Ground-state bootstrap of a Fermi–Pasta–Ulam–Tsingou chain with fixed ends

On the whole of ℝ⁴, with ħ = 1, H = p_x² + 0.5p_y² + 0.5p_z² + 0.5p_w² + V and
  V = 0.25[x⁴ + (y − x)⁴ + (z − y)⁴ + (w − z)⁴ + w⁴].
Bound the ground energy E₀ on both sides.

Bounds, including derived ones, are rounded outwards (lower ones down, upper ones up). Widths, growth factors and percentages come from the printed numbers, and keep two significant digits.

Expanded, V = 0.5x⁴ − x³y + 1.5x²y² − xy³ + 0.5y⁴ − y³z + 1.5y²z² − yz³ + 0.5z⁴ − z³w + 1.5z²w² − zw³ + 0.5w⁴. The ground state is invariant under (x, y, z, w) → (−x, −y, −z, −w). The partial derivatives of V are
  V_x = 2x³ − 3x²y + 3xy² − y³
  V_y = −x³ + 3x²y − 3xy² + 2y³ − 3y²z + 3yz² − z³
  V_z = −y³ + 3y²z − 3yz² + 2z³ − 3z²w + 3zw² − w³
  V_w = −z³ + 3z²w − 3zw² + 2w³
Stationarity, ⟨[H, O]⟩ = 0, gives
  O = xp_x: ⟨p_x²⟩ = ⟨x⁴⟩ − 1.5⟨x³y⟩ + 1.5⟨x²y²⟩ − 0.5⟨xy³⟩
  O = yp_y: ⟨p_y²⟩ = −⟨x³y⟩ + 3⟨x²y²⟩ − 3⟨xy³⟩ + 2⟨y⁴⟩ − 3⟨y³z⟩ + 3⟨y²z²⟩ − ⟨yz³⟩
  O = zp_z: ⟨p_z²⟩ = −⟨y³z⟩ + 3⟨y²z²⟩ − 3⟨yz³⟩ + 2⟨z⁴⟩ − 3⟨z³w⟩ + 3⟨z²w²⟩ − ⟨zw³⟩
  O = wp_w: ⟨p_w²⟩ = −⟨z³w⟩ + 3⟨z²w²⟩ − 3⟨zw³⟩ + 2⟨w⁴⟩
  O = 0.5xp_y − yp_x: −0.5⟨x⁴⟩ − 0.5⟨x³y⟩ + 1.5⟨x²y²⟩ − 2⟨xy³⟩ − 1.5⟨xy²z⟩ + 1.5⟨xyz²⟩ − 0.5⟨xz³⟩ + ⟨y⁴⟩ = 0
  O = 0.5xp_z − zp_x: −2⟨x³z⟩ + 3⟨x²yz⟩ − 0.5⟨xy³⟩ − 1.5⟨xy²z⟩ − 1.5⟨xyz²⟩ + ⟨xz³⟩ − 1.5⟨xz²w⟩ + 1.5⟨xzw²⟩ − 0.5⟨xw³⟩ + ⟨y³z⟩ = 0
So E₀ = ⟨ε⟩, with ε = 1.5x⁴ − 3x³y + 4.5x²y² − 3xy³ + 1.5y⁴ − 3y³z + 4.5y²z² − 3yz³ + 1.5z⁴ − 3z³w + 4.5z²w² − 3zw³ + 1.5w⁴.

Every state has ⟨O†O⟩ ≥ 0, and the ground state also has ⟨O†[H, O]⟩ ≥ 0, as O cannot lower its energy. For O = ∂_x + W, with a polynomial W, these are ⟨P⟩ ≥ 0 and ⟨N⟩ ≥ 0, where
  P = 0.5xV_x + W² − W_x, N = ½V_xx − 2WV_x + W_x² + 0.5W_y² + 0.5W_z² + 0.5W_w², and likewise in the other variables, with their own ⟨p²⟩ from above as the first term of P.

From below:
  O = ∂_x + 0.9x − 0.3y: P₁ = x⁴ − 1.5x³y + 1.5x²y² − 0.5xy³ + 0.81x² − 0.54xy + 0.09y² − 0.9
  O = ∂_y − 0.3x + 1.1y − 0.4z − 0.1w: P₂ = −x³y + 3x²y² − 3xy³ + 2y⁴ − 3y³z + 3y²z² − yz³ + 0.09x² − 0.66xy + 0.24xz + 0.06xw + 1.21y² − 0.88yz − 0.22yw + 0.16z² + 0.08zw + 0.01w² − 1.1
  O = ∂_z − 0.4y + 1.1z − 0.4w: P₃ = −y³z + 3y²z² − 3yz³ + 2z⁴ − 3z³w + 3z²w² − zw³ + 0.16y² − 0.88yz + 0.32yw + 1.21z² − 0.88zw + 0.16w² − 1.1
  O = ∂_w − 0.1y − 0.4z + 1.1w: P₄ = −z³w + 3z²w² − 3zw³ + 2w⁴ + 0.01y² + 0.08yz − 0.22yw + 0.16z² − 0.88zw + 1.21w² − 1.1
  ε − P₁ − 0.5P₂ − 0.5P₃ − 0.5P₄ = 0.5x⁴ − x³y + 1.5x²y² − xy³ + 0.5y⁴ − y³z + 1.5y²z² − yz³ + 0.5z⁴ − z³w + 1.5z²w² − zw³ + 0.5w⁴ − 0.855x² + 0.87xy − 0.12xz − 0.03xw − 0.78y² + 0.84yz + 0.06yw − 0.765z² + 0.84zw − 0.69w² + 2.55
This is 1.76 plus a sum of squares, whose exact Gram matrix has size 11.
Hence E₀ ≥ 1.76.

From above:
  O = ∂_x + 1.8x − 0.17y − 0.1z − 0.05w: N₅ = −7.2x⁴ + 11.48x³y + 0.4x³z + 0.2x³w − 11.82x²y² − 0.6x²yz − 0.3x²yw + 4.62xy³ + 0.6xy²z + 0.3xy²w − 0.34y⁴ − 0.2y³z − 0.1y³w + 3x² − 3xy + 1.5y² + 3.2607
  O = ∂_y − 0.17x + 2.5y − 0.03z − 0.07w: N₆ = −0.34x⁴ + 6.02x³y − 0.06x³z − 0.14x³w − 16.02x²y² + 0.18x²yz + 0.42x²yw + 15.68xy³ − 1.2xy²z − 0.42xy²w + 1.02xyz² − 0.34xz³ − 10y⁴ + 15.12y³z + 0.28y³w − 15.18y²z² − 0.42y²zw + 5.18yz³ + 0.42yz²w − 0.06z⁴ − 0.14z³w + 1.5x² − 3xy + 3y² − 3yz + 1.5z² + 3.1568
  O = ∂_z − 0.1x − 0.03y + 2.5z − 0.09w: N₇ = −0.2xy³ + 0.6xy²z − 0.6xyz² + 0.4xz³ − 0.6xz²w + 0.6xzw² − 0.2xw³ − 0.06y⁴ + 5.18y³z − 0.18y³w − 15.18y²z² + 0.54y²zw + 15.12yz³ − 0.72yz²w + 0.18yzw² − 0.06yw³ − 10z⁴ + 15.36z³w − 15.54z²w² + 5.54zw³ − 0.18w⁴ + 1.5y² − 3yz + 3z² − 3zw + 1.5w² + 3.1395
  O = ∂_w − 0.05x − 0.07y − 0.09z + 2.4w: N₈ = −0.1xz³ + 0.3xz²w − 0.3xzw² + 0.2xw³ − 0.14yz³ + 0.42yz²w − 0.42yzw² + 0.28yw³ − 0.18z⁴ + 5.34z³w − 14.94z²w² + 14.76zw³ − 9.6w⁴ + 1.5z² − 3zw + 3w² + 2.889
  −ε − 0.31N₅ − 0.23N₆ − 0.22N₇ − 0.21N₈ = 0.8102x⁴ − 1.9434x³y − 0.1102x³z − 0.0298x³w + 2.8488x²y² + 0.1446x²yz − 0.0036x²yw − 1.9946xy³ − 0.042xy²z + 0.0036xy²w − 0.1026xyz² + 0.0112xz³ + 0.069xz²w − 0.069xzw² + 0.002xw³ + 0.9186y⁴ − 1.5552y³z + 0.0062y³w + 2.331y²z² − 0.0222y²zw − 1.4884yz³ − 0.0264yz²w + 0.0486yzw² − 0.0456yw³ + 0.7516z⁴ − 1.4684z³w + 2.0562z²w² − 1.3184zw³ + 0.5556w⁴ − 1.275x² + 1.62xy − 1.485y² + 1.35yz − 1.32z² + 1.29zw − 0.96w² − 3.034261
This is −4.45 plus a sum of squares, whose exact Gram matrix has size 11.
Hence E₀ ≤ 4.45.

Give weight 1 to x, y, z and w and weight 2 to each momentum. Both conditions, for all O up to a total weight, and stationarity, for products of two such O, form a semidefinite program in the moments. Its least and greatest ⟨H⟩ bound E₀, and its duals are checked exactly. The width between the bounds is relative to the zero-point energy, E₀ − min V ≈ 2.64.

constraints | free moments | lower | upper | width | seconds
⟨V⟩ with position moments only | 45 | 0 | none | — | 0.03
weight 2, without ⟨O†[H, O]⟩ ≥ 0 | 39 | 1.87 | none | — | 0.04
weight 2 (19 operators) | 39 | 1.87 | 3.86 | 0.75 | 0.08
weight 3 (55 operators) | 143 | 2.6354 | 2.717 | 0.031 | 2

Trial states give E₀ ≤ 2.93 (Hartree product) and E₀ ≤ 2.6418 (15 oscillator states a variable). The bootstrap's upper bound passes the first at weight 3.

With constraints left out at weight 3, each bound's distance from the opposite end of the best interval, [2.6354, 2.6418], grows by the factor in brackets:

restriction | lower | upper
no O above weight 2 mixes three variables | 2.6346 (×1.1) | 2.717 (×1.0)
⟨O†[H, O]⟩ ≥ 0 only to weight 2, stationarity kept | 1.87 (×120) | 3.86 (×15)
no O of weight 3 acts on y | 2.40 (×38) | 3.14 (×6.2)
no O of weight 3 acts on z | 2.40 (×38) | 3.12 (×5.9)
no O of weight 3 acts on w | 2.44 (×32) | 3.06 (×5.2)

The same constraints bound other means. The further columns are uncertified.

mean of | certified at weight 3 | a loose optimum at weight 2, without ⟨O†[H, O]⟩ ≥ 0 | Hartree product state
x² | [0.469, 0.503] | 0.68 | 0.41
y² | [0.399, 0.439] | 0.61 | 0.27
z² | [0.407, 0.449] | 0.62 | 0.28
w² | [0.373, 0.403] | 0.54 | 0.31
xy | [0.143, 0.173] | 0.23 | 0 within 10⁻⁴
zw | [0.133, 0.163] | 0.22 | 0 within 10⁻⁴
yw | [0.062, 0.091] | 0.12 | 0 within 10⁻⁴
x⁴ | [0.645, 0.695] | 0.47 | 0.46
p_x² | [0.593, 0.615] | 0.43 | 0.62

O = 0.29x + 0.91y + z + 0.72w − 0.01x³ has zero mean, ⟨O[H, O]⟩ ≤ 1.2498 and ⟨O²⟩ ≥ 1.6712, so E₁ − E₀ ≤ 0.748 (diagonalization gives 0.716). The variance of w is at least 0.373, so the dipole sum rule makes its polarizability at least 4 × 0.373² ≥ 0.556. A Gaussian with variances 0.4, 0.26, 0.27 and 0.31 gives E₀ ≤ 2.954, above the best upper bound by 12% of the zero-point energy.